An electron on a dipole of charges ±1 at a separation of 1 in a magnetic field of 0.5, m = −1: a moment bootstrap for the energy, and which identities to add

An electron moves around two fixed point charges on the z axis: A, of charge 1, at z = −0.5, and B, of charge −1, at z = 0.5. Its distances are a from A, b from B and ρ from the axis. A magnetic field of strength 0.5 is parallel to z. In the symmetric gauge, and with spin left out, it adds 0.5²/8 times the squared distance from the axis, and 0.5/2 times the angular momentum about it. E is the lowest level with angular momentum −1 about the z axis. In atomic units, without the constant Coulomb energy between A and B,
  H = −∇²/2 + V, with V = −1/a + 1/b − 1/4 + ρ²/32.
A large variational calculation gives E ≈ 0.230674 (computed), and the continuum for this symmetry starts at 0.25. The task is to prove a lower bound without a basis set.

Use the prolate spheroidal coordinates λ = a + b and μ = a − b, and let p = λ² − μ², so that λ ≥ 1, −1 ≤ μ ≤ 1 and V = (1 − μ²)(λ² − 1)/128 − 1/4 + 4μ/p. The lowest state is unique and has no nodes beyond those that its symmetry forces, so it is χ times a function of λ and μ, where χ = x − iy. As ∇²χ = 0, ∇²(χf) = χΔf, where Δf = ∇²f + 2∇χ·∇f/χ. Then
  |∇λ|² = 4(λ² − 1)/p, |∇μ|² = 4(1 − μ²)/p, ∇λ·∇μ = 0, Δλ = 16λ/p, Δμ = −16μ/p.

Let ψ be the lowest state, ⟨X⟩ the mean of X with weight |ψ|², and g = ∇ ln(ψ/χ). For any function f, ⟨f(H − E)⟩ = 0, which after integrating by parts reads
  ⟨f|g|²/2 + f(V − E) − Δf/4⟩ = 0.
For any vector field Y, integrating by parts gives
  ⟨Y·g + div Y/2⟩ = 0,
where div includes the weight |χ|², so that div(h∇v) = ∇h·∇v + hΔv. Here Y and ∇f must stay bounded near the charges, have no jumps, and grow at most like a power, so that no boundary term is left. The bootstrap keeps a few of these identities, forgets that they come from a wave function, and allows any probability distribution of the configuration and of g that satisfies them. The bound is the lowest energy of any allowed distribution. An identity that this distribution already satisfies can't improve it alone. One that it violates may not either, if other distributions tie with it. To prove a bound, add the identities with multipliers, so that f and Y become sums. Completing the square in g gives
  ⟨f(V − E) − Δf/4 + div Y/2 − |Y|²/(2f)⟩ ≤ 0, provided that f ≥ 0.
So if the function in these brackets is nowhere negative with E₀ in place of E, then (E − E₀)⟨f⟩ ≥ 0, and E ≥ E₀. “Proved” means that this was verified rigorously for all configurations by Bernstein subdivision. Proved bounds are rounded down, and the gaps and their percentages come from the bounds and E as printed. Limits are for ε → 0⁺, and a vanishing probability can still add to a mean that is large there. The distributions are rounded, so they meet even the kept identities only to within about 3% of their terms.

Each round scans a list of 28 simple identities for single additions, taking each f with its matching Y. It also looks for groups, by adding all the identities up to some degree and, if they gain, dropping the least useful in turn. It sets aside additions that gain too little, are numerically doubtful, or would bring more than 6 new identities or 17 in all. Of the rest it keeps the one with the largest estimate of ln(old gap/new gap)/(n + 1), even if another has a better bound. Here n is the number of identities added, and the gap is to the computed E. Any other additions shown are picked afterwards, and only if their bounds are worse and don't nearly tie. The tests on the distributions also come afterwards, and play no part in the choice.

Start with (1) and (2):
  (1) f = 1: ⟨|g|²⟩/2 + ⟨(1 − μ²)(λ² − 1)⟩/128 − 1/4 + 4⟨μ/p⟩ − E = 0.
  (2) Y = ∇λ: ⟨∇λ·g⟩ + 8⟨λ/p⟩ = 0.
With f = 1 and Y = 0.5∇λ, E ≥ −0.75 is proved, which leaves a gap of 0.98 to the computed E.
The allowed distribution with the lowest energy is about this one (computed), which no wave function has:
  probability 1 at λ = 3000, μ = 1 (on the axis, 1500 from B), with g = −0.5∇λ
  probability 0.5ε at λ = 1, μ = ε − 1 (at A), with g = −0.5∇λ

Round 1. Some of the candidate identities, tested on this distribution with E = −0.75:
  (3) Y = ∇μ: ⟨∇μ·g⟩ − 8⟨μ/p⟩ = 0.
    Here the left side is 0 + 2.00 ≈ 2.00.
  (4) Y = λ∇μ: ⟨λ∇μ·g⟩ − 8⟨λμ/p⟩ = 0.
    Here the left side is 0 + 2.00 ≈ 2.00.
  (5) Y = λ²μ∇μ: ⟨λ²μ∇μ·g⟩ + 2⟨λ²/p⟩ − 10⟨λ²μ²/p⟩ = 0.
    Here the left side is 0 + 2.5 − 12.5 ≈ −10.0.
  (6) Y = μ∇μ: ⟨μ∇μ·g⟩ + 2⟨1/p⟩ − 10⟨μ²/p⟩ = 0.
    Here the left side is 0 + 0.50 − 2.50 ≈ −2.00.
Adding identities to those kept so far would give (computed):
  (3): E ≥ −0.26
  (4): E ≥ −0.36
  (5): E ≥ −0.13
  (6): E ≥ −0.35
Keep (5). With f = 1 and Y = 0.44∇λ − 0.062λ²μ∇μ, E ≥ −0.15 is proved, which leaves a gap of 0.38.

Round 2. Some of the candidate identities:
  (7) f = λ: ⟨λ|g|²⟩/2 − 4⟨λ/p⟩ + ⟨λ(1 − μ²)(λ² − 1)⟩/128 − ⟨λ⟩/4 + 4⟨λμ/p⟩ − E⟨λ⟩ = 0.
  (8) Y = λ∇λ: ⟨λ∇λ·g⟩ + 10⟨λ²/p⟩ − 2⟨1/p⟩ = 0.
  (9) Y = μ²∇μ: ⟨μ²∇μ·g⟩ + 4⟨μ/p⟩ − 12⟨μ³/p⟩ = 0.
Adding identities to those kept so far would give (computed):
  (3): E ≥ 0.09
  (4): E ≥ 0.06
  (7) and (8): E ≥ −0.11
  (9): E ≥ 0.06
Keep (3). With f = 1 and Y = 0.27∇λ + (0.2 − 0.06λ²μ)∇μ, E ≥ 0.084 is proved, which leaves a gap of 0.15.

Round 3. Some of the candidate identities:
  (10) f = μ: ⟨μ|g|²⟩/2 + 4⟨μ/p⟩ + 4⟨μ²/p⟩ + ⟨μ(1 − μ²)(λ² − 1)⟩/128 − ⟨μ⟩/4 − E⟨μ⟩ = 0.
  (11) Y = μ∇λ: ⟨μ∇λ·g⟩ + 8⟨λμ/p⟩ = 0.
  (12) Y = λμ∇μ: ⟨λμ∇μ·g⟩ + 2⟨λ/p⟩ − 10⟨λμ²/p⟩ = 0.
Adding identities to those kept so far would give (computed):
  (6): E ≥ 0.099
  (10) and (11): no gain (meaning under about 1% of what is left to gain)
  (12): E ≥ 0.139
  (4): no gain
Keep (12). With f = 1 and Y = 0.233∇λ + (0.56 + 0.23λμ − 0.062λ²μ)∇μ, E ≥ 0.137 is proved, which leaves a gap of 0.094.

Round 4. Some of the candidate identities:
  (13) Y = μ²∇λ: ⟨μ²∇λ·g⟩ + 8⟨λμ²/p⟩ = 0.
Adding identities to those kept so far would give (computed):
  (4): no gain
  (11): no gain
  (13): E ≥ 0.153
Keep (13). With f = 1 and Y = (0.4 − 0.2μ²)∇λ + (0.56 + 0.2λμ − 0.061λ²μ)∇μ, E ≥ 0.152 is proved, which leaves a gap of 0.079.

Round 5. Some of the candidate identities:
  (14) Y = λμ²∇λ: ⟨λμ²∇λ·g⟩ + 10⟨λ²μ²/p⟩ − 2⟨μ²/p⟩ = 0.
  (15) f = λ³: ⟨λ³|g|²⟩/2 − 6⟨λ(λ² − 1)/p⟩ − 12⟨λ³/p⟩ + ⟨λ³(1 − μ²)(λ² − 1)⟩/128 − ⟨λ³⟩/4 + 4⟨λ³μ/p⟩ − E⟨λ³⟩ = 0.
Adding identities to those kept so far would give (computed):
  (6): E ≥ 0.155
  (10) and (11): E ≥ 0.154
  (7) and (8): no gain
  (8), (11), (14) and (15): E ≥ 0.211
Keep (8), (11), (14) and (15). Leaving one of them out would give, for example (computed):
  (11), (14) and (15) alone: no gain
  (8), (11) and (15) alone: no gain
With f = 1 and Y = (0.0532 + 0.059λ + 0.03μ + 0.05μ² − 0.059λμ²)∇λ + (0.5 + 0.1λμ − 0.062λ²μ)∇μ, E ≥ 0.2099 is proved, which leaves a gap of 0.021.

Round 6. Some of the candidate identities:
  (16) Y = λ²∇μ: ⟨λ²∇μ·g⟩ − 8⟨λ²μ/p⟩ = 0.
Adding identities to those kept so far would give (computed):
  (16): no gain
  (10) and (16): E ≥ 0.2183
  (10): E ≥ 0.2119
  (4): E ≥ 0.2127
  (9): E ≥ 0.2115
Keep (10) and (16). With f = 1 − 0.13μ and Y = (0.0403 + 0.0595λ + 0.006μ + 0.06μ² − 0.0595λμ²)∇λ + (0.432 + 0.007λ² + 0.094λμ − 0.0611λ²μ)∇μ, E ≥ 0.2176 is proved, which leaves a gap of 0.013.
One more round was tried, but did not end in a better proved bound.

With 12 identities, the gap is 1.3% of the first one, and 68% of the binding energy.